An electron in a layer with an electric field and a magnetic field: local-energy bounds

In effective atomic units, H = −½ d²/dz² + 20z + 18z² acts in the 1D continuum region 0 < z < 1, with ψ = 0 on both walls. The electric force is 20, towards the left wall. A magnetic field B = 6 lies in the plane of the walls, and the momentum along them centres its parabola at z = 0. Bound E, the lowest level, from both sides.

Bounds, including intermediate ones, are rounded outwards (lower ones down, upper ones up). Gaps and shortfalls come from the printed numbers.

Since 20z + 18z² ≥ 0, and the lowest level without it is at least 4.934, E ≥ 4.934.

Put z = x and write ψ = f(x). On 0 < x < 1,
  Hf = [−f″ + (40x + 36x²)f]/2.
The boundary conditions are f(0) = 0 and f(1) = 0. If f > 0 inside, E lies between the extremes of the local energy e = Hf/f (Barta). For e to stay finite, f needs f″(0) = 0 and f″(1) = 0.

For f = a₀ + a₁x + a₂x² + a₃x³ + a₄x⁴ that means a₀ = 0, a₂ = 0, a₀ + a₁ + a₂ + a₃ + a₄ = 0 and a₂ + 3a₃ + 6a₄ = 0, so f = x − 2x³ + x⁴ = x(1 − x)(1 + x − x²). Then e = (6 + 20x + 38x² − 2x³ − 18x⁴)/(1 + x − x²), which is least at x = 0 and greatest at x = 1, so 6 ≤ E ≤ 44.

Degree 9 allows:
  f = x(1 − x)(6 + 6x − 29x² − 13x³ + 100x⁴ − 113x⁵ + 53x⁶ − 9x⁷) = 6x − 35x³ + 16x⁴ + 113x⁵ − 213x⁶ + 166x⁷ − 62x⁸ + 9x⁹,
  f′ = 6 − 105x² + 64x³ + 565x⁴ − 1278x⁵ + 1162x⁶ − 496x⁷ + 81x⁸,
  f″ = −210x + 192x² + 2260x³ − 6390x⁴ + 6972x⁵ − 3472x⁶ + 648x⁷,
  2·Hf = 210x + 48x² − 2044x³ + 4990x⁴ − 7592x⁵ + 8568x⁶ − 5100x⁷ − 1028x⁸ + 3496x⁹ − 1872x¹⁰ + 324x¹¹,
  e = (105 + 129x − 893x² + 1602x³ − 2194x⁴ + 2090x⁵ − 460x⁶ − 974x⁷ + 774x⁸ − 162x⁹)/(6 + 6x − 29x² − 13x³ + 100x⁴ − 113x⁵ + 53x⁶ − 9x⁷).
Expand both polynomials in x^j(1 − x)^(9 − j):
j | numerator | denominator | ratio
0 | 105 | 6 | 17.50
1 | 1074 | 60 | 17.90
2 | 3919 | 235 | 16.68
3 | 7783 | 456 | 17.07
4 | 9119 | 505 | 18.06
5 | 6155 | 353 | 17.44
6 | 2789 | 166 | 16.80
7 | 915 | 52 | 17.60
8 | 174 | 10 | 17.40
9 | 17 | 1 | 17.00
The denominators are positive, so f has no other zero and e is a weighted mean of the ratios. Rows 2 and 4, rounded outwards, prove 16.67 ≤ E ≤ 18.06. Subdivision sharpens that to 17.00 ≤ E ≤ 17.58, with e least at x = 1.

The next level is Δ ≈ 18.7 higher. Polynomials fitted to flatten e about a numerical solution's energy, checked exactly, give:
degree | lower | upper | gap/Δ | seconds
6 | 16.2 | 20.2 | 0.21 | 0.007
8 | 17.09 | 17.56 | 0.025 | 0.01
10 | 17.296 | 17.367 | 0.0038 | 0.02
12 | 17.3286 | 17.3321 | 1.9e-4 | 0.02
15 | 17.330308 | 17.330336 | 1.5e-6 | 0.03
18 | 17.330321716 | 17.330321802 | 4.6e-9 | 0.05

At E ≈ 17.33 the eigenfunction's series begins x − 5.78x³ + 3.33x⁴ + 11.8x⁵, and f/6 begins x − 5.83x³ + 2.67x⁴ + 18.8x⁵. The printed f of degree 9 has ⟨z⟩ ≈ 0.3691, against 0.3689 for the eigenfunction (both uncertified). Its bounds are 0.031 Δ apart, while its mean energy is only 2.8e-6 Δ above E (from unrounded values). The comparison bound falls short of the best upper bound by 0.66 Δ (potential's minimum).

Local-energy bounds on the same level as the outer wall moves:
outer wall's z | lower | upper
0.7 | 19.019 | 19.020
0.9 | 17.502 | 17.503
1 | 17.330 | 17.331
1.3 | 17.256 | 17.257